Raising a lower bound a few operators at a time: the π and unpaired electrons of the pentadienyl radical with its C3–C4–C5–H11 dihedral at 45°

The pentadienyl radical (C₅H₇, SMILES C=C[CH]C=C, with its heavy atoms numbered from the left), turned about its C4–C5 bond so that the dihedral C3–C4–C5–H11 is 45° (from 0°). Bond lengths in Å: C1–C2 1.35; C3–C4 1.40. We keep 5 electrons in 5 delocalized ROHF/6-31G orbitals of the doublet, named by their main parts, and freeze the other 32. Filled in the mean field: 1 = p(C1) + p(C2) + p(C3) + p(C4), 2 = p(C1) + p(C2) − p(C3) − p(C4) − p(C5). Half filled: 3 = p(C3) − p(C5). Empty: 4 = p(C1) − p(C2) − p(C3) + p(C4) − p(C5), 5 = p(C1) − p(C2) + p(C3) − p(C4).

Let a_p and b_p remove an up and a down electron from orbital p, and E_pq = a_p†a_q + b_p†b_q. Then H = Σ h_pq E_pq + ½ Σ (pq|rs) (E_pq E_rs − δ_qr E_ps) is defined by these rounded integrals, with h_pq = h_qp and (pq|rs) = (qp|rs) = (rs|pq). Any others are set to zero. That can drop small repulsion integrals, apart from their mean field, which we add to h. With that and the rounding, this H is only a model of the active space. Energies are in millihartree.
h11 = −1516, h22 = −1353, h33 = −1162, h44 = −1144, h55 = −1090, h12 = 49, h13 = −46, h14 = 62, h15 = 11, h23 = −4, h24 = 76, h25 = 39, h34 = 61, h35 = −64, h45 = 44
(11|11) = 347, (11|22) = 306, (11|33) = 223, (11|44) = 319, (11|55) = 361, (22|22) = 310, (22|33) = 224, (22|44) = 320, (22|55) = 318, (33|33) = 450, (33|44) = 232, (33|55) = 236, (44|44) = 344, (44|55) = 339, (55|55) = 393
(12|12) = 103, (13|13) = 23, (14|14) = 63, (15|15) = 66, (23|23) = 31, (24|24) = 85, (25|25) = 59, (34|34) = 32, (35|35) = 24, (45|45) = 120
(11|12) = −3, (11|13) = 33, (11|14) = −35, (11|23) = −27, (11|24) = −23, (11|25) = −34, (11|34) = −28, (11|35) = 33, (22|12) = 13, (22|13) = 7, (22|14) = 10, (22|15) = −9, (22|23) = −21, (22|24) = −3, (22|25) = 7, (22|34) = −21, (22|35) = 9, (22|45) = 13, (33|12) = −68, (33|13) = −25, (33|15) = 5, (33|23) = 66, (33|24) = −26, (33|34) = 68, (33|35) = −25, (33|45) = −72, (44|12) = 15, (44|13) = 8, (44|14) = 9, (44|15) = −15, (44|23) = −20, (44|24) = −7, (44|25) = 10, (44|34) = −22, (44|35) = 8, (44|45) = 16, (55|12) = −9, (55|13) = 36, (55|14) = −38, (55|15) = 2, (55|23) = −27, (55|24) = −30, (55|25) = −39, (55|34) = −29, (55|35) = 38, (55|45) = −6
(12|13) = −13, (12|14) = −14, (12|15) = −15, (12|23) = −24, (12|24) = 55, (12|25) = −13, (12|34) = −23, (12|35) = −14, (12|45) = 106, (13|14) = −19, (13|15) = 15, (13|23) = −16, (13|24) = −8, (13|25) = −19, (13|34) = −15, (13|35) = 22, (13|45) = −11, (14|23) = 4, (14|24) = 10, (14|25) = 59, (14|34) = 4, (14|35) = −17, (14|45) = −20, (15|23) = −13, (15|24) = 45, (15|25) = −5, (15|34) = −11, (15|35) = 16, (15|45) = −17, (23|24) = −19, (23|25) = 6, (23|34) = 29, (23|35) = −15, (23|45) = −25, (24|25) = 8, (24|34) = −17, (24|35) = −9, (24|45) = 57, (25|34) = 4, (25|35) = −18, (25|45) = −19, (34|35) = −17, (34|45) = −25, (35|45) = −14

E₀ is the lowest energy of this finite-basis H for N↑ = 3 up and N↓ = 2 down electrons. Write u_p = a_p†a_p and d_p = b_p†b_p for the occupations. ⟨H⟩ is linear in the moments, the expectation values of normal-ordered products, which make up the reduced density matrices (RDMs). As H is real, we can take the state to be real, so that a product and its adjoint have the same moment. Minimizing ⟨H⟩ over all values of the moments that meet a chosen set of necessary conditions is a semidefinite program, and gives a lower bound (the variational 2-RDM method, or bootstrap).

The N-representability conditions that we impose are:
- Sum rules: ⟨(N↑ − 3)X⟩ = ⟨(N↓ − 2)X⟩ = 0, where X is 1, a_p†a_q or b_p†b_q.
- Box bounds: a product of occupations has a moment between 0 and 1, and any other moment is within ±0.5.
- ⟨A†A⟩ ≥ 0 for each single operator A that is a product of one or two creators or annihilators.
- The square O†O has ⟨O†O⟩ ≥ 0 for every real combination O of the operators in a chosen basis, so that their moment matrix ⟨A†B⟩ is positive semidefinite. It has a block for each way of changing N↑ and N↓: a†a (with b†b and 1), a†b, b†a, aa, ba, bb, a†a†, a†b†, b†b†, a, b, a† and b†. Complete blocks give the P (pair), Q (hole pair) and G (particle–hole) conditions.

This H is small enough to diagonalize, so we do that first. To make a trial state, we take the main kets of the exact lowest state, and optimize and round their amplitudes. This trial state, which we don't normalize, gives an upper bound. In its kets, pq creates the singlet pair a_p†b_q† + a_q†b_p†, pp creates a_p†b_p†, and a lone p creates a_p†.
ψ = 100|11 22 3⟩ − 17|11 44 3⟩ + 16|11 34 2⟩ + 9|12 45 3⟩ − 8|11 33 2⟩ + 8|22 35 1⟩ − 8|22 55 3⟩ + 7|11 24 3⟩ − 7|22 44 3⟩ − 6|11 22 4⟩ − 5|11 33 4⟩ − 5|11 55 3⟩ + 4|11 23 5⟩ − 4|11 44 2⟩ + 4|12 33 5⟩ + 4|15 22 3⟩ − 4|22 34 1⟩ + 3|22 33 1⟩ − 3|22 45 1⟩ + 3|44 55 3⟩ + 2|11 22 5⟩ + 2|11 25 3⟩ − 2|14 22 3⟩ + 2|15 24 3⟩ − 2|22 33 4⟩ + 2|22 33 5⟩ + 2|22 55 1⟩ − 2|23 44 1⟩ − 2|35 44 1⟩ + |11 24 5⟩ + |11 34 5⟩ − |15 22 4⟩ + |15 33 2⟩ − |15 44 3⟩ − |23 44 5⟩ − |24 33 1⟩ + |34 55 1⟩ − |34 55 2⟩
Its energy is U ≈ −4446.987, and its correlation energy, counted from its first ket, is 62. The orbitals hold 1.94, 1.87, 1.01, 0.13 and 0.06 electrons, each rounded separately. By the gap we mean U minus the lower bound, and by a gain or loss a rise or fall of the lower bound. We also solve with complete blocks beforehand, and use that bound and E₀ to judge our progress and decide when to stop.

We start with the operators that come nearest to annihilating ψ, those whose ⟨A†A⟩ in ψ is under 0.5 times its average over all states with this number and spin:
Block a†a: all but the constant, u1, u2, u3, a4†a1, a4†a2, a4†a3, a5†a1, a5†a2, a5†a3, d1, d2, b3†b1, b3†b2, b4†b1, b4†b2, b5†b1 and b5†b2
Block a†b: all but a4†b1, a4†b2, a5†b1 and a5†b2
Block b†a: all but b3†a1, b3†a2, b3†a3, b4†a1, b4†a2, b4†a3, b5†a1, b5†a2 and b5†a3
Block aa: all but a2a1, a3a1 and a3a2
Block ba: all but b1a1, b2a1, b1a2, b2a2, b1a3 and b2a3
Block bb: all but b2b1
Block a†a†: all but a4†a5†
Block a†b†: all but a4†b3†, a4†b4†, a4†b5†, a5†b3†, a5†b4† and a5†b5†
Block b†b†: all but b3†b4†, b3†b5† and b4†b5†
Block a: a4, a5
Block b: b3, b4, b5
Block a†: a1†, a2†, a3†
Block b†: b1†, b2†
The bound is then −5340.

At each step we look for single operators or small groups that would rule out the current minimizer, and shortlist them, mainly by cheap estimates that use ψ. We try each candidate by solving again, and keep the one that raises the bound most per operator. Those that we show or work through are picked afterwards: the winner, and a sample that favours large gains and violations. Choices are made before rounding, and ties or very near ties are broken arbitrarily. Gains, losses and computed bounds follow from the rounded gaps, so a very small gain or loss shows as zero. Moments, matrix entries, weights and other diagnostics are each rounded from unrounded values, so they can disagree in the last digits, or show as zero when small. Numbers are computed in floating point unless they are called proved. Proved bounds are rounded outwards, and the windows between them come from the printed numbers, as do percentages. By the minimizer we mean the optimal moments, taken near their analytic centre if they aren't unique.

In tables, O combines the new operators, and perhaps some already in the basis, so that its square has a negative average at the minimizer.

Steps 1 to 4, showing only what we keep:
step | gap | add | O | ⟨O†O⟩ | in ψ | gain
1 | 893 | a4†b2 | a4†b2 − 0.8 a1†b4 + 0.8 a2†b2 − 0.8 a2†b5 − 0.8 a3†b5 | −2.2 | 0.82 | 230
2 | 663 | a5†b1 | a5†b1 + 0.8 a1†b1 − 0.8 a1†b3 + 0.8 a2†b5 − 0.8 a3†b5 | −2.3 | 0.85 | 212
3 | 451 | a5†b2 | a5†b2 − 0.8 a1†b4 + 0.8 a3†b4 + 0.8 a3†b5 | −1.8 | 0.79 | 166
4 | 285.0 | a4†b1 | a4†b1 − 0.8 a1†b4 + 0.8 a2†b3 − 0.8 a3†b4 | −1.8 | 0.79 | 159.0

Step 5. The gap is 126.0. We try 30 candidates, and show 6.
The off-diagonal moments that lower the minimizer's energy most, relative to ψ, are ⟨a1†b1†b5a5⟩ = −0.19 (−0.08 in ψ; coefficient 132 in ⟨H⟩, counting every term with this moment), ⟨a4†b4†b5a5⟩ = −0.05 (0.01 in ψ; coefficient 240 in ⟨H⟩) and ⟨a1†a2†a5a4⟩ = −0.5 (−0.02 in ψ; coefficient 28 in ⟨H⟩).
add | O | ⟨O†O⟩ | in ψ | gain
a4†a2 | a1†a5 + a3†a5 − 0.9 a4†a2 | −1.1 | 0.72 | 29.4
a5†a2 | a1†a4 + 0.9 a3†a4 + 0.8 a5†a2 | −0.89 | 0.59 | 25.1
b3†b1 | b2†b5 + 0.9 b2†b4 − 0.8 b3†b1 | −0.91 | 0.61 | 17.4
b4†b1 | b2†b5 + 0.8 b2†b3 + 0.8 b4†b1 | −0.76 | 0.58 | 25.7
a2a1 | a5a4 + 0.5 a2a1 | −0.29 | 0.22 | 10.1
b2b1 | b5b3 − b5b4 − 0.9 b2b1 | −1.3 | 0.67 | 27.9
We keep a4†a2.

Step 6. The gap is 96.6. We try 30 candidates, and show 9.
(a) The minimizer has ⟨u2d2⟩ = 0.70 (0.90 in ψ) and ⟨u1d1⟩ = 0.86 (0.95 in ψ). For A = a1†b1†, B = a2†b2† and C = a5†b5†,
⟨A†A⟩ = 1 − ⟨u1⟩ − ⟨d1⟩ + ⟨u1d1⟩ = 0.061
⟨A†B⟩ = ⟨a1†b1†b2a2⟩ = −0.048, ⟨B†B⟩ = 1 − ⟨u2⟩ − ⟨d2⟩ + ⟨u2d2⟩ = 0.10
⟨A†C⟩ = ⟨a1†b1†b5a5⟩ = −0.19, ⟨B†C⟩ = ⟨a2†b2†b5a5⟩ = −0.15, ⟨C†C⟩ = 1 − ⟨u5⟩ − ⟨d5⟩ + ⟨u5d5⟩ = 0.86
So O = A + 0.7B + 0.3C has ⟨O†O⟩ = −0.057, against 0.068 in ψ.
Adding a5†b5† gains 3.1.
(b) The minimizer has ⟨b1†b2†b5b3⟩ = 0.5 (0.01 in ψ; coefficient −12 in ⟨H⟩) and ⟨b1†b2†b4b3⟩ = 0.5 (0.01 in ψ; coefficient −24 in ⟨H⟩). For A = b1†b4, B = b1†b5 and C = b3†b2,
⟨A†A⟩ = ⟨d4⟩ − ⟨d1d4⟩ = 0.04
⟨A†B⟩ = ⟨b4†b5⟩ − ⟨d1b4†b5⟩ = −0.01, ⟨B†B⟩ = ⟨d5⟩ − ⟨d1d5⟩ = 0.05
⟨A†C⟩ = −⟨b1†b2†b4b3⟩ = −0.5, ⟨B†C⟩ = −⟨b1†b2†b5b3⟩ = −0.5, ⟨C†C⟩ = ⟨d2⟩ − ⟨d2d3⟩ = 0.70
So O = A + B + 0.9C has ⟨O†O⟩ = −1.2, against 0.73 in ψ.
Adding b3†b2 gains 17.7.
(c) The minimizer has ⟨a1†a3†a5a4⟩ = 0.5 (0.01 in ψ; coefficient −12 in ⟨H⟩), ⟨u1u3⟩ = 0.77 (0.94 in ψ), ⟨u1⟩ = 0.91, ⟨u3⟩ = 0.85, ⟨u4⟩ = 0.25, ⟨u5⟩ = 0.11 and ⟨u4u5⟩ = 0.03. For O = a1†a3† − 0.5 a4†a5†,
⟨O†O⟩ = [1 − ⟨u1⟩ − ⟨u3⟩ + ⟨u1u3⟩] + 0.25[1 − ⟨u4⟩ − ⟨u5⟩ + ⟨u4u5⟩] − ⟨a1†a3†a5a4⟩ = 0.01 + 0.17 − 0.50 = −0.32, against 0.21 in ψ.
Adding a4†a5† gains 6.1.
Gains from other candidates: a5†a2 → 7.5; b4†b2 → 25.1; b2b1 → 28.3; a4†b4† and a5†b5† → 9.8; b3†b4† and b3†b5† → 13.5; b4†b5† → 9.3.
We keep b2b1.

The dual solution is a certificate: it writes ⟨H⟩ as the bound plus nonnegative terms, such as weighted squares. A term's slack is its value in ψ, so the slacks add up to the gap and show where the bound, or ψ, falls short. In a tight certificate, an operator's square can therefore have a large weight only if the operator nearly annihilates ψ. A certificate's split into squares isn't unique, so squares that we quote in different places can come from different splits. If a square averages to −v at the minimizer, forcing it up to zero should raise the bound by about kv²/2, where k is its stiffness. A new operator often gains more than that, since it allows other squares too. One extra solve gives the stiffness of every square: 1/k = gᵀ(∇²Φ)⁻¹g, where g is the gradient of that average with respect to the independent moments, and Φ = −μ Σ log det is the interior-point solver's barrier, summed over the blocks and scalar inequalities, at the central path's point with μ = gap/200. These estimates can be a poor guide, so we leave them out at steps where box bounds account for much of the gap.

Step 7. The gap is 68.3. We try 29 candidates, and show 7.
Terms with most slack, taking at most one from each block: the square of a1†b5 + 0.88 a2†b4 − 0.56 a5†b1 + 0.52 a3†b3 + … with weight 98 has 15; 12(0.5 − ⟨a1†a3†a5a4⟩) has 6; the square of b2†b4 − 0.93 a1†a5 + 0.76 b1†b2 + 0.75 a1†a4 + … with weight 30 has 6.
Off the diagonal, the energy is lowered most by ⟨a1†b1†b5a5⟩ = −0.19 (−0.08 in ψ; coefficient 132 in ⟨H⟩), ⟨a4†b4†b5a5⟩ = −0.04 (0.01 in ψ; coefficient 240 in ⟨H⟩) and ⟨a1†b1†b4a4⟩ = −0.17 (−0.06 in ψ; coefficient 126 in ⟨H⟩).
The minimizer has ⟨a4†b4†b5a5⟩ = −0.04 (0.01 in ψ; coefficient 240 in ⟨H⟩), ⟨a1†b1†b5a5⟩ = −0.19 (−0.08 in ψ; coefficient 132 in ⟨H⟩), ⟨a2†b2†b5a5⟩ = −0.16 (−0.05 in ψ; coefficient 118 in ⟨H⟩), ⟨u1d1⟩ = 0.86, ⟨u2d2⟩ = 0.71, ⟨u4d4⟩ = 0.09, ⟨u5d5⟩ = 0.06, ⟨a1†b1†b2a2⟩ = −0.04, ⟨a1†b1†b4a4⟩ = −0.17 and ⟨a2†b2†b4a4⟩ = −0.19. For O = b5a5 + 0.9 b4a4 + 0.4 b1a1 + 0.4 b2a2,
⟨O†O⟩ = ⟨u5d5⟩ + 0.81⟨u4d4⟩ + 0.16⟨u1d1⟩ + 0.16⟨u2d2⟩ + 1.8⟨a4†b4†b5a5⟩ + 0.8⟨a1†b1†b5a5⟩ + 0.8⟨a2†b2†b5a5⟩ + 0.72⟨a1†b1†b4a4⟩ + 0.72⟨a2†b2†b4a4⟩ + 0.32⟨a1†b1†b2a2⟩ = 0.38 (diagonal) − 0.62 (cross terms) = −0.24, against 0.11 in ψ.
Adding b1a1 and b2a2 would give the enlarged matrix the lowest eigenvalue −0.13, whose eigenvector's square has stiffness 1600, which suggests a gain of 14. They gain 11.0, and separately they gain 4.2 and 4.4.
Other candidates:
add | lowest eigenvector of the enlarged matrix | eigenvalue −v | eigenvector's square in ψ | k | kv²/2 | gain
a4†a1 | 0.8 a3†a5 − 0.5 a4†a1 − 0.3 b1†b4 − 0.1 a2†a5 + … | −0.27 | 0.18 | 460 | 17 | 8.7
a4†a3 | 0.8 a1†a5 + 0.5 a4†a3 + 0.2 b2†b3 − 0.2 b1†b3 + … | −0.28 | 0.19 | 430 | 17 | 7.4
b3†b1 | 0.5 a3†a5 − 0.4 b2†b4 + 0.3 a1†a5 + 0.3 b3†b1 + … | −0.057 | 0.076 | 1100 | 1.8 | 3.9
b4†b2 | 0.5 a1†a5 + 0.5 a2†a4 − 0.4 b1†b3 + 0.3 b4†b2 + … | −0.054 | 0.036 | 1300 | 1.9 | 4.2
a3a1 | 0.9 a5a4 − 0.4 a3a1 − 0.09 a5a1 + 0.08 a4a3 + … | −0.23 | 0.18 | 530 | 14 | 4.2
a4†a5† | 0.8 a1†a3† − 0.5 a4†a5† + 0.1 a2†a3† + 0.1 a1†a5† + … | −0.28 | 0.19 | 510 | 20 | 6.1
We keep a4†a1.

Step 8. The gap is 59.6. We try 30 candidates, and show 9.
The minimizer has ⟨u3d1⟩ = 0.79 (0.93 in ψ) and ⟨u3d2⟩ = 0.70 (0.91 in ψ). For A = a3†b1†, B = a3†b2† and C = a5†b3†,
⟨A†A⟩ = 1 − ⟨u3⟩ − ⟨d1⟩ + ⟨u3d1⟩ = 0.066
⟨A†B⟩ = −⟨b1†b2⟩ + ⟨u3b1†b2⟩ = 0.055, ⟨B†B⟩ = 1 − ⟨u3⟩ − ⟨d2⟩ + ⟨u3d2⟩ = 0.10
⟨A†C⟩ = ⟨a3†b1†b3a5⟩ = −0.18, ⟨B†C⟩ = ⟨a3†b2†b3a5⟩ = 0.13, ⟨C†C⟩ = 1 − ⟨u5⟩ − ⟨d3⟩ + ⟨u5d3⟩ = 0.78
So O = A − 0.7B + 0.3C has ⟨O†O⟩ = −0.054, against 0.058 in ψ.
Adding a5†b3† would give eigenvalue −0.061 and stiffness 900, so we expect 1.7. It gains 3.4.
Other candidates:
add | eigenvector | −v | in ψ | k | kv²/2 | gain
a4†a3 | 0.5 b1†b3 − 0.4 a2†a5 − 0.4 b2†b3 − 0.3 a4†a3 + … | −0.046 | 0.055 | 660 | 0.7 | 2.0
a5†a2 | 0.6 b1†b4 + 0.6 b2†b5 + 0.3 a5†a2 − 0.2 u5 + … | −0.071 | 0.042 | 2100 | 5.3 | 8.2
b3†b1 | 0.5 a3†a5 − 0.5 b2†b4 + 0.3 b3†b1 + 0.3 a1†a5 + … | −0.064 | 0.076 | 950 | 1.9 | 4.4
b3†a3 | 0.6 b2†a5 − 0.4 b1†a5 + 0.4 b1†a4 + 0.3 b3†a3 + … | −0.031 | 0.047 | 1000 | 0.5 | 0.8
b1a1, b2a2 | 0.7 b5a5 + 0.5 b4a4 + 0.3 b2a2 + 0.2 b1a1 + … | −0.12 | 0.049 | 1800 | 13 | 10.5
b2a1 | 0.6 b4a5 + 0.6 b2a4 + 0.4 b5a4 + 0.2 b2a1 + … | −0.017 | 0.017 | 3800 | 0.5 | 1.0
a4†b4†, a5†b5† | 0.7 a1†b1† + 0.6 a2†b2† + 0.3 a4†b4† + 0.2 a5†b5† + … | −0.11 | 0.046 | 1800 | 11 | 9.8
a5†b5† | 0.7 a1†b1† + 0.5 a2†b2† + 0.3 a3†b1† + 0.3 a5†b5† + … | −0.052 | 0.050 | 2400 | 3.2 | 3.9
We keep a5†a2. The new certificate has a5†a2 in the square of b1†b4 + 0.95 b2†b5 − 0.47 u5 + 0.29 a5†a2 + …, with weight 80, and its cross terms with a5†a2 supply 46 of the coefficient 118 of ⟨a2†b1†b4a5⟩ in ⟨H⟩.

Step 9. The gap is 51.4. We try 30 candidates, and show 10.
(a) The minimizer has ⟨u2u4⟩ = 0.15 (0.04 in ψ) and ⟨a1†a4†a5a2⟩ = 0.02 (−0.02 in ψ; coefficient 122 in ⟨H⟩). For A = a1†a5, B = a2†a4, C = b1†b3 and D = b4†b2,
⟨A†A⟩ = ⟨u5⟩ − ⟨u1u5⟩ = 0.036
⟨A†B⟩ = −⟨a1†a4†a5a2⟩ = −0.024, ⟨B†B⟩ = ⟨u4⟩ − ⟨u2u4⟩ = 0.088
⟨A†C⟩ = ⟨a1†b3†b1a5⟩ = 0.004, ⟨B†C⟩ = ⟨a2†b3†b1a4⟩ = 0, ⟨C†C⟩ = ⟨d3⟩ − ⟨d1d3⟩ = 0.07
⟨A†D⟩ = ⟨a1†b2†b4a5⟩ = −0.102, ⟨B†D⟩ = ⟨a2†b2†b4a4⟩ = −0.199, ⟨C†D⟩ = ⟨b1†b2†b4b3⟩ = 0.13, ⟨D†D⟩ = ⟨d2⟩ − ⟨d2d4⟩ = 0.76
So O = A + 0.9B − 0.6C + 0.5D has ⟨O†O⟩ = −0.085, against 0.11 in ψ.
Adding b4†b2 would give eigenvalue −0.069 and stiffness 1200, so we expect 2.9. It gains 5.7.
(b) The minimizer has ⟨u1d1⟩ = 0.86 (0.95 in ψ) and ⟨a1†b1†b5a5⟩ = −0.20 (−0.08 in ψ; coefficient 132 in ⟨H⟩). For A = a1†b1†, B = a4†b4† and C = a5†b5†,
⟨A†A⟩ = 1 − ⟨u1⟩ − ⟨d1⟩ + ⟨u1d1⟩ = 0.053
⟨A†B⟩ = ⟨a1†b1†b4a4⟩ = −0.122, ⟨B†B⟩ = 1 − ⟨u4⟩ − ⟨d4⟩ + ⟨u4d4⟩ = 0.74
⟨A†C⟩ = ⟨a1†b1†b5a5⟩ = −0.198, ⟨B†C⟩ = ⟨a4†b4†b5a5⟩ = −0.02, ⟨C†C⟩ = 1 − ⟨u5⟩ − ⟨d5⟩ + ⟨u5d5⟩ = 0.88
So O = A + 0.2B + 0.2C has ⟨O†O⟩ = −0.012, against 0.031 in ψ.
Adding a4†b4† and a5†b5† would give eigenvalue −0.095 and stiffness 2000, so we expect 9.0. They gain 8.5, and separately they gain 3.2 and 3.8.
Gains from other candidates: a4†a3 → 2.0; b1a1 → 3.9; b1a1 and b2a2 → 8.1; b1a2 → 1.1; b1a3 → 3.4; a4†b3† → 2.7; a5†b4† → 1.7; a5†b5† → 3.8.
We keep b4†b2. To see why a2†a4 and b4†b2 go together, note that a2†a4|11 44 3⟩ = b4†b2|11 22 3⟩. These kets have amplitudes −17 and 100 in ψ, so they cancel in a2†a4 + 0.17 b4†b2. Its square averages to 0.013 in ψ, against 0.038 for a2†a4 alone.

Step 10. The gap is 45.7. We try 30 candidates, and show 9.
Terms with most slack: the square of a1†b5 + 0.61 a3†b3 − 0.46 a5†b1 + 0.42 a2†b4 + … with weight 104 has 10; the square of b1†b4 + 0.89 b2†b5 − 0.39 u5 + 0.36 a2†a5 + … with weight 86 has 6.
(a) The minimizer has ⟨a1†b1†b5a5⟩ = −0.19 (−0.08 in ψ; coefficient 132 in ⟨H⟩) and ⟨b1†b4†b5b2⟩ = 0.005 (−0.019 in ψ; coefficient 122 in ⟨H⟩). For A = b1†b5, B = b2†b4, C = a5†a1 and D = a4†a2,
⟨A†A⟩ = ⟨d5⟩ − ⟨d1d5⟩ = 0.037
⟨A†B⟩ = −⟨b1†b4†b5b2⟩ = −0.005, ⟨B†B⟩ = ⟨d4⟩ − ⟨d2d4⟩ = 0.065
⟨A†C⟩ = ⟨a1†b1†b5a5⟩ = −0.192, ⟨B†C⟩ = ⟨a1†b2†b4a5⟩ = −0.057, ⟨C†C⟩ = ⟨u1⟩ − ⟨u1u5⟩ = 0.89
⟨A†D⟩ = ⟨a2†b1†b5a4⟩ = −0.058, ⟨B†D⟩ = ⟨a2†b2†b4a4⟩ = −0.18, ⟨C†D⟩ = −⟨a1†a4†a5a2⟩ = −0.01, ⟨D†D⟩ = ⟨u2⟩ − ⟨u2u4⟩ = 0.77
So O = A + 0.6B + 0.3C + 0.2D has ⟨O†O⟩ = −0.038, against 0.044 in ψ.
Adding a5†a1 would give eigenvalue −0.039 and stiffness 4100, so we expect 3.1. It gains 4.6.
(b) The minimizer has ⟨a3†b1†b3a5⟩ = −0.188 (−0.07 in ψ; coefficient 44 in ⟨H⟩), ⟨d3a4†a5⟩ = 0.032 (−0.01 in ψ; coefficient −144 in ⟨H⟩), ⟨a3†b1†b3a4⟩ = 0.11 (0.04 in ψ; coefficient −30 in ⟨H⟩), ⟨u3d1⟩ = 0.80, ⟨u4d3⟩ = 0.10 and ⟨u5d3⟩ = 0.050. For O = b3a5 − 0.5 b3a4 + 0.3 b1a3,
⟨O†O⟩ = ⟨u5d3⟩ + 0.25⟨u4d3⟩ + 0.09⟨u3d1⟩ − ⟨d3a4†a5⟩ + 0.6⟨a3†b1†b3a5⟩ − 0.3⟨a3†b1†b3a4⟩ = 0.050 + 0.025 + 0.072 − 0.032 − 0.113 − 0.033 = −0.031, against 0.054 in ψ.
Adding b1a3 would give eigenvalue −0.059 and stiffness 970, so we expect 1.7. It gains 2.8.
Gains from other candidates: a5†a3 → 4.3; b4†b1 → 4.3; b3†a3 → 1.5; b1a1 and b2a2 → 6.8; b2a3 → 2.1; a4†b3† → 2.5; a4†b3†, a5†b3† and a5†b5† → 12.6.
We keep a5†a1.

Step 11. The gap is 41.1. We try 30 candidates, and show 6.
Off the diagonal, the energy is lowered most by ⟨a1†b1†b5a5⟩ = −0.17 (−0.08 in ψ; coefficient 132 in ⟨H⟩), ⟨a2†b2†b5a5⟩ = −0.13 (−0.05 in ψ; coefficient 118 in ⟨H⟩), ⟨u3b2†b3⟩ = 0.00 (0.07 in ψ; coefficient 132 in ⟨H⟩) and ⟨a1†b1†b4a4⟩ = −0.13 (−0.06 in ψ; coefficient 126 in ⟨H⟩).
add | eigenvector | −v | in ψ | k | kv²/2 | gain
a5†a3 | 0.5 b1†b3 − 0.4 b1†b4 + 0.4 b1†b5 + 0.3 a5†a3 + … | −0.060 | 0.061 | 1000 | 1.8 | 4.8
b4†b1 | 0.6 a1†a4 + 0.5 a2†a5 − 0.4 a3†a5 + 0.2 b4†b1 + … | −0.037 | 0.028 | 2500 | 1.7 | 3.9
b1a3, b2a3 | 0.6 b3a5 − 0.5 b3a4 + 0.3 b5a5 + 0.2 b1a3 + … | −0.10 | 0.051 | 950 | 4.8 | 7.6
a4†b4† | 0.6 a2†b2† + 0.6 a1†b1† + 0.2 a4†b4† + 0.2 a2†b1† + … | −0.037 | 0.018 | 2800 | 1.9 | 2.4
a4†b4†, a5†b5† | 0.7 a1†b1† + 0.6 a2†b2† + 0.2 a4†b4† + 0.2 a3†b1† + … | −0.081 | 0.030 | 1800 | 5.9 | 6.1
a5†b5† | 0.7 a1†b1† + 0.4 a2†b2† + 0.3 a3†b1† + 0.2 a5†b5† + … | −0.037 | 0.038 | 2900 | 2.0 | 2.4
We keep a5†a3.

Step 12. The gap is 36.3. We try 30 candidates, and show 8.
add | eigenvector | −v | in ψ | k | kv²/2 | gain
b4†b1 | 0.6 a1†a4 + 0.6 a2†a5 + 0.2 b2†b5 + 0.2 b4†b1 + … | −0.028 | 0.023 | 3100 | 1.2 | 3.0
b4†b1, b5†b2 | 0.7 a2†a5 + 0.4 a1†a4 − 0.3 b1†b3 + 0.2 b5†b2 + … | −0.053 | 0.023 | 2400 | 3.4 | 6.2
b3†a3 | 0.7 b2†a5 + 0.4 b1†a4 − 0.3 b2†a4 + 0.3 b3†a3 + … | −0.029 | 0.042 | 1000 | 0.4 | 0.7
b1a1, b2a2 | 0.7 b5a5 + 0.6 b4a4 + 0.2 b2a2 + 0.2 b1a1 + … | −0.079 | 0.028 | 1200 | 3.7 | 4.9
a4†b3† | 0.7 a3†b2† − 0.6 a3†b1† + 0.3 a4†b3† + 0.1 a3†b3† + … | −0.060 | 0.031 | 950 | 1.7 | 2.6
a4†b3†, a4†b4†, a5†b3†, a5†b5† | 0.5 a3†b2† − 0.5 a3†b1† − 0.5 a1†b1† − 0.4 a2†b2† + … | −0.12 | 0.030 | 1300 | 9.4 | 12.5
a4†b3†, a4†b4†, a5†b5† | 0.5 a1†b1† + 0.5 a2†b2† + 0.4 a3†b1† − 0.4 a3†b2† + … | −0.10 | 0.027 | 1500 | 7.5 | 8.7
a4†b3†, a5†b3† | 0.7 a3†b2† − 0.6 a3†b1† + 0.3 a4†b3† − 0.2 a5†b3† + … | −0.090 | 0.031 | 1100 | 4.5 | 6.0
We keep a4†b3†, a4†b4†, a5†b3† and a5†b5†.

Step 13. The gap is 23.82. We try 30 candidates, and show 8.
Terms with most slack: the square of b1†b4 + 0.76 b2†b5 − 0.55 b1†b5 + 0.42 a1†a4 + … with weight 73 has 3.6; the square of a1†b1† − 0.86 a2†b1† + 0.79 a3†b1† − 0.72 a1†b2† + … with weight 27 has 2.4.
(a) The minimizer has ⟨u2u3⟩ = 0.84 (0.91 in ψ) and ⟨u1u2⟩ = 0.89 (0.93 in ψ). For A = a2†a3†, B = a1†a2† and C = a4†a5†,
⟨A†A⟩ = 1 − ⟨u2⟩ − ⟨u3⟩ + ⟨u2u3⟩ = 0.0047
⟨A†B⟩ = ⟨a1†a3⟩ − ⟨u2a1†a3⟩ = 0.0014, ⟨B†B⟩ = 1 − ⟨u1⟩ − ⟨u2⟩ + ⟨u1u2⟩ = 0.0016
⟨A†C⟩ = ⟨a2†a3†a5a4⟩ = 0.058, ⟨B†C⟩ = ⟨a1†a2†a5a4⟩ = −0.024, ⟨C†C⟩ = 1 − ⟨u4⟩ − ⟨u5⟩ + ⟨u4u5⟩ = 0.81
So O = A − 0.9B − 0.1C has ⟨O†O⟩ = −0.0043, against 0.0056 in ψ.
Adding a4†a5† would give eigenvalue −0.0067 and stiffness 5100, so we expect 0.11. It gains 0.25.
(b) The minimizer has ⟨u1d2⟩ = 0.84 (0.90 in ψ) and ⟨u2d1⟩ = 0.87 (0.93 in ψ). For A = a1†b2†, B = a2†b1†, C = a4†b5† and D = a5†b4†,
⟨A†A⟩ = 1 − ⟨u1⟩ − ⟨d2⟩ + ⟨u1d2⟩ = 0.014
⟨A†B⟩ = ⟨a1†b2†b1a2⟩ = 0.001, ⟨B†B⟩ = 1 − ⟨u2⟩ − ⟨d1⟩ + ⟨u2d1⟩ = 0.026
⟨A†C⟩ = ⟨a1†b2†b5a4⟩ = −0.081, ⟨B†C⟩ = ⟨a2†b1†b5a4⟩ = −0.081, ⟨C†C⟩ = 1 − ⟨u4⟩ − ⟨d5⟩ + ⟨u4d5⟩ = 0.84
⟨A†D⟩ = ⟨a1†b2†b4a5⟩ = −0.078, ⟨B†D⟩ = ⟨a2†b1†b4a5⟩ = −0.121, ⟨C†D⟩ = ⟨a4†b5†b4a5⟩ = 0.00, ⟨D†D⟩ = 1 − ⟨u5⟩ − ⟨d4⟩ + ⟨u5d4⟩ = 0.90
So O = A + 0.9B + 0.2C + 0.2D has ⟨O†O⟩ = −0.030, against 0.010 in ψ.
Adding a4†b5† and a5†b4† would give eigenvalue −0.045 and stiffness 4400, so we expect 4.5. They gain 6.06, and separately they gain 2.36 and 2.18.
Gains from other candidates: a4†a3, b4†b1 and b5†b2 → 7.17; b3†b2 → 2.39; b4†b1 → 2.43; b5†a1 → 0.08; a4†b5† → 2.36; a5†b4† → 2.18.
We keep a4†b5† and a5†b4†.

Step 14. The gap is 17.76. We try 27 candidates, and show 6.
Slack in each block or other part of the certificate, leaving out any that rounds to zero: a†a 7.6, a†b 3.0, ba 1.8, bb 1.3, a†a† 0.5, a†b† 3.6.
Terms with most slack: the square of b1†b2 + 0.94 b4†b5 + 0.92 a4†a5 + 0.71 a2†a4 + … with weight 43 has 2.8; the square of a1†b1† + 0.74 a2†b2† + 0.34 a3†b1† − 0.33 a3†b2† + … with weight 139 has 2.0.
Off the diagonal, the energy is lowered most by ⟨u3b2†b3⟩ = 0.02 (0.07 in ψ; coefficient 132 in ⟨H⟩), ⟨a2†b2†b5a5⟩ = −0.09 (−0.05 in ψ; coefficient 118 in ⟨H⟩), ⟨a4†b4†b5a5⟩ = −0.010 (0.012 in ψ; coefficient 240 in ⟨H⟩) and ⟨a1†b1†b5a5⟩ = −0.12 (−0.08 in ψ; coefficient 132 in ⟨H⟩).
add | eigenvector | −v | in ψ | k | kv²/2 | gain
b3†b2 | 0.6 b1†b5 + 0.4 a3†a4 + 0.4 b1†b4 + 0.2 b3†b2 + … | −0.034 | 0.027 | 1700 | 1.0 | 2.29
b5†b2 | 0.6 a2†a5 − 0.5 b1†b3 + 0.4 a1†a4 + 0.2 b5†b2 + … | −0.026 | 0.021 | 3200 | 1.1 | 2.22
b1a1, b2a2 | 0.7 b5a5 + 0.6 b4a4 + 0.2 b2a2 + 0.1 b1a1 + … | −0.035 | 0.0057 | 3900 | 2.4 | 2.53
b1a2 | 0.7 b4a5 + 0.4 b2a4 − 0.3 b1a5 + 0.1 b1a2 + … | −0.010 | 0.012 | 5600 | 0.28 | 0.46
b2a3 | 0.6 b3a4 − 0.5 b3a5 + 0.4 b3a3 + 0.2 b2a3 + … | −0.026 | 0.016 | 1700 | 0.57 | 1.24
a4†a5† | 0.6 a1†a2† − 0.5 a2†a3† − 0.3 a1†a3† + 0.1 a4†a5† + … | −0.0077 | 0.0063 | 7000 | 0.21 | 0.34
We keep b3†b2.

Step 15. The gap is 15.47. We try 28 candidates, and show 7.
(a) The minimizer has ⟨a2†b2†b5a5⟩ = −0.087 (−0.05 in ψ; coefficient 118 in ⟨H⟩), ⟨a1†b1†b5a5⟩ = −0.112 (−0.08 in ψ; coefficient 132 in ⟨H⟩), ⟨u1d1⟩ = 0.93, ⟨u2d2⟩ = 0.86, ⟨u5d5⟩ = 0.0172 and ⟨a1†b1†b2a2⟩ = 0.02. For O = b5a5 + 0.1 b1a1 + 0.1 b2a2,
⟨O†O⟩ = ⟨u5d5⟩ + 0.01⟨u1d1⟩ + 0.01⟨u2d2⟩ + 0.2⟨a1†b1†b5a5⟩ + 0.2⟨a2†b2†b5a5⟩ + 0.02⟨a1†b1†b2a2⟩ = 0.0172 + 0.0093 + 0.0086 − 0.0224 − 0.0174 + 0.0004 = −0.0043, against 0.0035 in ψ.
Adding b1a1 and b2a2 would give eigenvalue −0.032 and stiffness 4300, so we expect 2.2. They gain 2.31, and separately they gain 0.46 and 0.85.
(b) The minimizer has ⟨u1u4⟩ = 0.11 (0.07 in ψ) and ⟨a1†a5†a4a2⟩ = 0.001 (−0.010 in ψ; coefficient 94 in ⟨H⟩). For A = a2†a5, B = a1†a4, C = a1†a5 and D = b5†b2,
⟨A†A⟩ = ⟨u5⟩ − ⟨u2u5⟩ = 0.0103
⟨A†B⟩ = −⟨a1†a5†a4a2⟩ = −0.0007, ⟨B†B⟩ = ⟨u4⟩ − ⟨u1u4⟩ = 0.019
⟨A†C⟩ = −⟨u5a1†a2⟩ = 0.0008, ⟨B†C⟩ = ⟨a4†a5⟩ − ⟨u1a4†a5⟩ = 0.007, ⟨C†C⟩ = ⟨u5⟩ − ⟨u1u5⟩ = 0.021
⟨A†D⟩ = ⟨a2†b2†b5a5⟩ = −0.087, ⟨B†D⟩ = ⟨a1†b2†b5a4⟩ = −0.075, ⟨C†D⟩ = ⟨a1†b2†b5a5⟩ = 0.014, ⟨D†D⟩ = ⟨d2⟩ − ⟨d2d5⟩ = 0.87
So O = A + 0.6B − 0.3C + 0.16D has ⟨O†O⟩ = −0.0061, against 0.025 in ψ.
Adding b5†b2 would give eigenvalue −0.020 and stiffness 4400, so we expect 0.88. It gains 1.63.
Gains from other candidates: u3 → 0.64; b4†b1 and b5†b2 → 2.85; b4†a2 → 0.01; b2a3 → 0.78; a4†a5† → 0.26.
We keep b5†b2.

Step 16. The gap is 13.84. We try 29 candidates, and show 8.
add | eigenvector | −v | in ψ | k | kv²/2 | gain
a4†a3 | 0.5 b2†b3 + 0.5 a2†a5 − 0.3 a4†a5 + 0.2 a4†a3 + … | −0.013 | 0.012 | 2600 | 0.22 | 0.87
b3†b1, b4†b1 | 0.7 a2†a5 − 0.4 a3†a5 + 0.4 a1†a4 + 0.2 b2†b5 + … | −0.020 | 0.0044 | 4400 | 0.88 | 2.16
b3†b1, b4†b1, b5†b1 | 0.6 a2†a5 − 0.4 a3†a5 − 0.3 a1†a5 + 0.3 a1†a4 + … | −0.023 | 0.0062 | 5400 | 1.4 | 3.92
b4†a1 | 0.5 b2†a5 + 0.4 b1†a5 − 0.4 b1†a3 − 0.06 b4†a1 + … | −0.0020 | 0.013 | 2400 | <0.01 | 0.02
b1a1, b2a2 | 0.7 b5a5 + 0.6 b4a4 + 0.2 b2a2 + 0.2 b3a5 + … | −0.030 | 0.0049 | 4400 | 2.0 | 1.94
b1a1, b2a2, b2a3 | 0.6 b5a5 + 0.5 b4a4 + 0.3 b3a5 − 0.3 b3a4 + … | −0.038 | 0.0070 | 2600 | 1.9 | 3.01
b2a3 | 0.6 b3a4 − 0.5 b3a5 + 0.3 b3a3 + 0.2 b2a3 + … | −0.019 | 0.014 | 1900 | 0.34 | 0.75
a4†a5† | 0.6 a1†a2† − 0.5 a2†a3† − 0.4 a1†a3† + 0.09 a4†a5† + … | −0.0052 | 0.0044 | 8500 | 0.11 | 0.16
We keep b3†b1, b4†b1 and b5†b1. Note that a1†a5|22 55 3⟩ = b5†b1|11 22 3⟩. These kets have amplitudes −8 and 100 in ψ, so they cancel in a1†a5 + 0.08 b5†b1. Its square averages to 0.0079 in ψ, against 0.014 for a1†a5 alone.

Step 17. The gap is 9.92. We try 22 candidates, and show 8.
Terms with most slack: the square of b4†b5 + 0.98 a4†a5 + 0.85 b1†b2 + 0.81 a1†a2 + … with weight 79 has 1.6; the square of a1†b1† + 0.53 a2†b2† + 0.5 a3†b1† + 0.39 a1†b5† + … with weight 85 has 0.9.
Off the diagonal, the energy is lowered most by ⟨a1†b1†b5a5⟩ = −0.110 (−0.076 in ψ; coefficient 132 in ⟨H⟩), ⟨a2†b2†b5a5⟩ = −0.071 (−0.046 in ψ; coefficient 118 in ⟨H⟩), ⟨a4†b4†b5a5⟩ = 0.001 (0.012 in ψ; coefficient 240 in ⟨H⟩) and ⟨a3†a5⟩ = 0.043 (0.024 in ψ; coefficient −128 in ⟨H⟩).
add | eigenvector | −v | in ψ | k | kv²/2 | gain
u1 | 0.4 b2†b4 + 0.4 b1†b5 − 0.4 a3†a5 + 0.1 u1 + … | −0.0082 | 0.0043 | 7700 | 0.26 | 0.47
a4†a3 | 0.5 a2†a5 + 0.5 b2†b3 − 0.3 b1†b5 + 0.2 a4†a3 + … | −0.012 | 0.0065 | 4900 | 0.35 | 1.18
b3†a3, b5†a1 | 0.5 b1†a2 + 0.5 b1†a5 + 0.4 b4†a5 − 0.4 b2†a5 + … | −0.0034 | 0.010 | 2200 | 0.01 | 0.02
b1a1, b2a2 | 0.7 b5a5 + 0.6 b4a4 + 0.2 b2a2 + 0.2 b4a5 + … | −0.022 | 0.0043 | 3600 | 0.87 | 1.09
b2a2 | 0.7 b4a4 + 0.5 b5a5 − 0.2 b5a1 + 0.2 b2a2 + … | −0.0083 | 0.010 | 4700 | 0.16 | 0.27
b2a2, b2a3 | 0.5 b4a4 − 0.5 b3a4 + 0.4 b3a5 + 0.3 b5a5 + … | −0.017 | 0.012 | 2100 | 0.30 | 0.86
b1a3 | 0.7 b3a3 + 0.4 b2a4 − 0.4 b3a5 − 0.05 b1a3 + … | −0.0015 | 0.0035 | 34000 | 0.04 | 0.11
a4†a5† | 0.8 a2†a3† + 0.5 a3†a4† − 0.3 a2†a5† − 0.06 a4†a5† + … | −0.0016 | 0.0024 | 23000 | 0.03 | 0.08
We keep a4†a3.

Step 18. The gap is 8.74. We try 20 candidates, and show 10.
Slack by part: a†a 4.4, a†b 1.2, ba 0.8, bb 0.2, a†a† 0.3, a†b† 1.8.
add | eigenvector | −v | in ψ | k | kv²/2 | gain
u2 | 0.6 b2†b4 + 0.4 b1†b5 − 0.4 a1†a5 + 0.1 u2 + … | −0.0068 | 0.0034 | 6900 | 0.16 | 0.45
u2, u3 | 0.4 a4†a5 − 0.4 u3 + 0.3 u2 − 0.3 d3 + … | −0.011 | 0.0040 | 7600 | 0.46 | 1.72
d2 | 0.6 b2†b4 + 0.4 b1†b5 − 0.4 a1†a5 + 0.1 d2 + … | −0.0073 | 0.0036 | 6000 | 0.16 | 0.40
b3†a3 | 0.5 b4†a5 + 0.5 b1†a2 + 0.3 b1†a5 − 0.08 b3†a3 + … | −0.0010 | 0.011 | 2300 | <0.01 | 0.00
b5†a1 | 0.6 b1†a5 + 0.4 b4†a5 + 0.4 b1†a2 − 0.06 b5†a1 + … | −0.00054 | 0.011 | 2400 | <0.01 | 0.00
b1a1, b2a2 | 0.7 b5a5 + 0.6 b4a4 + 0.2 b2a2 + 0.2 b4a5 + … | −0.021 | 0.0041 | 3500 | 0.77 | 1.02
b1a1, b2a2, b2a3 | 0.6 b4a4 + 0.6 b5a5 + 0.2 b4a5 − 0.2 b3a4 + … | −0.025 | 0.0041 | 2700 | 0.84 | 1.43
b2a1 | 0.5 b5a1 − 0.4 b2a4 + 0.4 b5a3 − 0.07 b2a1 + … | −0.0023 | 0.0059 | 8200 | 0.02 | 0.04
b1a2 | 0.5 b4a5 + 0.5 b2a4 − 0.4 b3a3 + 0.06 b1a2 + … | −0.0015 | 0.0051 | 19000 | 0.02 | 0.09
b2a2, b2a3 | 0.6 b4a4 − 0.4 b3a4 + 0.3 b4a5 + 0.3 b5a5 + … | −0.013 | 0.011 | 2400 | 0.20 | 0.61
We keep u2 and u3. Note that u2|11 22 3⟩ = u3|11 22 3⟩. So this ket of ψ is annihilated by u2 − u3. Its square averages to 0.087 in ψ, against 1.0 for u2 alone.

Step 19. The gap is 7.02. We try 24 candidates.
Terms with most slack: the square of a1†a2 + 0.91 a4†a5 + 0.79 b1†b2 + 0.76 b4†b5 + … with weight 69 has 1.1; the square of a1†b1† − 0.62 a2†b1† + 0.56 a5†b1† + 0.56 a3†b1† + … with weight 53 has 0.7; the square of a1†b5 + 0.54 a2†b4 + 0.49 a3†b5 + 0.49 a1†b3 + … with weight 55 has 0.38.
Off the diagonal, the energy is lowered most by ⟨a1†b1†b5a5⟩ = −0.108 (−0.076 in ψ; coefficient 132 in ⟨H⟩), ⟨a2†b2†b5a5⟩ = −0.067 (−0.046 in ψ; coefficient 118 in ⟨H⟩) and ⟨a4†b4†b5a5⟩ = 0.004 (0.012 in ψ; coefficient 240 in ⟨H⟩).
As a check, we then solve for each operator not yet in block a†a, with these gains: the constant → 0.92; u1 → 0.92; d1 → 1.18; d2 → 0.48.
And for each not yet in block b†a: b3†a1 → 0.00; b3†a2 → 0.00; b3†a3 → 0.00; b4†a1 → 0.00; b4†a2 → 0.01; b4†a3 → 0.00; b5†a1 → 0.01; b5†a2 → 0.00; b5†a3 → 0.00.
And for each not yet in block ba: b1a1 → 0.24; b2a1 → 0.06; b1a2 → 0.03; b2a2 → 0.09; b1a3 → 0.09; b2a3 → 0.05.
And for each not yet in block a†a†: a4†a5† → 0.01.
The best of these is also the best of our candidates. We keep d1. Note that u3|11 22 3⟩ = d1|11 22 3⟩. So this ket of ψ is annihilated by u3 − d1. Its square averages to 0.057 in ψ, against 1.0 for u3 alone. The new certificate has d1 in the square of a2†a5 + 0.99 b1†b4 + 0.82 b2†b5 − 0.54 d1 + …, with weight 66.

Step 20. The gap is 5.84. We try 19 candidates, and show 10.
Slack by part: a†a 3.3, a†b 0.8, ba 0.6, bb 0.2, a†a† 0.2, a†b† 0.7.
add | eigenvector | −v | in ψ | k | kv²/2 | gain
1 | 0.3 u3 + 0.3 d3 − 0.2 a4†a5 − 0.5 + … | −0.0018 | 0.0014 | 130000 | 0.21 | 0.48
u1 | 0.4 u1 − 0.3 d3 + 0.2 a4†a5 − 0.2 u3 + … | −0.0038 | 0.0036 | 23000 | 0.17 | 0.48
d2 | 0.4 d2 − 0.3 u3 + 0.3 b1†b2 + 0.3 a4†a5 + … | −0.0025 | 0.0026 | 38000 | 0.12 | 0.48
b3†a3, b4†a2 | 0.5 b4†a5 + 0.4 b2†a4 + 0.4 b1†a2 − 0.3 b2†a5 + … | −0.0053 | 0.0084 | 2300 | 0.03 | 0.04
b3†a3, b4†a2, b5†a1 | 0.5 b2†a4 + 0.5 b1†a5 + 0.4 b4†a5 + 0.3 b1†a2 + … | −0.0087 | 0.0053 | 1600 | 0.06 | 0.08
b4†a1 | 0.4 b1†a4 + 0.4 b2†a5 − 0.4 b1†a1 − 0.07 b4†a1 + … | −0.00043 | 0.0092 | 5600 | <0.01 | 0.00
b1a1, b2a2 | 0.7 b5a5 + 0.6 b4a4 + 0.2 b2a2 + 0.1 b1a1 + … | −0.014 | 0.0026 | 2700 | 0.26 | 0.41
b1a1, b2a2, b2a3 | 0.7 b5a5 + 0.6 b4a4 + 0.2 b2a2 + 0.2 b3a5 + … | −0.016 | 0.0032 | 2500 | 0.32 | 0.58
b2a1 | 0.6 b5a1 + 0.4 b5a3 − 0.3 b5a2 − 0.05 b2a1 + … | −0.0010 | 0.0023 | 25000 | 0.01 | 0.04
b2a2 | 0.6 b5a5 + 0.5 b4a4 − 0.3 b5a1 + 0.1 b2a2 + … | −0.0026 | 0.0062 | 5800 | 0.02 | 0.05
We keep the constant.

With 27 operators added, the bound is −4452.35 and the gap is 5.36. We stop here to keep the program small.

To judge what completing one block would gain, we can add up kv²/2 over the negative eigenvectors that it would have at the last minimizer:
block | lowest eigenvalue | Σ kv²/2 | gain
a†a | 0 | 0 | 0.00
b†a | −0.010 | 0.19 | 0.27
aa | 0.0057 | 0 | 0.00
ba | −0.018 | 0.36 | 0.99
a†a† | −0.000011 | <0.01 | 0.00
b†b† | 0.0060 | 0 | 0.00
Completing every block, which gives all of P, Q and G, would leave a gap of 4.16. Adding the T1 and T2 conditions as well, ⟨O†O + OO†⟩ ≥ 0 for every cubic O, would leave 1.559.

The sum-of-squares certificate for the conditions that we chose, rounded to rational numbers and verified in exact arithmetic, proves E₀ ≥ −4452.35. These are some of its main squares:
weight | operator | slack
170 | b1†b5 + 0.48 b2†b4 + 0.44 a1†a5 + 0.16 + … | 0.4
138 | u3 + 0.77 d3 + 0.51 a3†a4 − 1.02 + … | 0.5
129 | a2†a5 + 0.71 a1†a4 + 0.43 b1†b4 + 0.35 b2†b5 + … | 0.4
100 | a2†a4 + 0.71 b2†b4 + 0.55 a4†a5 + 0.52 b1†b2 + … | 0.4
98 | b2†b5 + 0.97 b1†b4 − 0.26 b2†b3 + 0.24 u4 + … | 0.3
73 | a1†a5 − 0.63 b2†b4 − 0.57 b4†b5 − 0.54 b1†b2 + … | 0.5
Since b1†b5 takes an electron from the nearly empty orbital 5, it nearly annihilates ψ, and its square averages to only 0.014 there.

With the trial state, we have proved −4452.35 ≤ E₀ ≤ −4446.98, a window of 5.37, or 8.7% of ψ's correlation energy. Our earlier diagonalization gave E₀ ≈ −4448.54, so the lower bound is off by 3.81 and the upper by 1.56.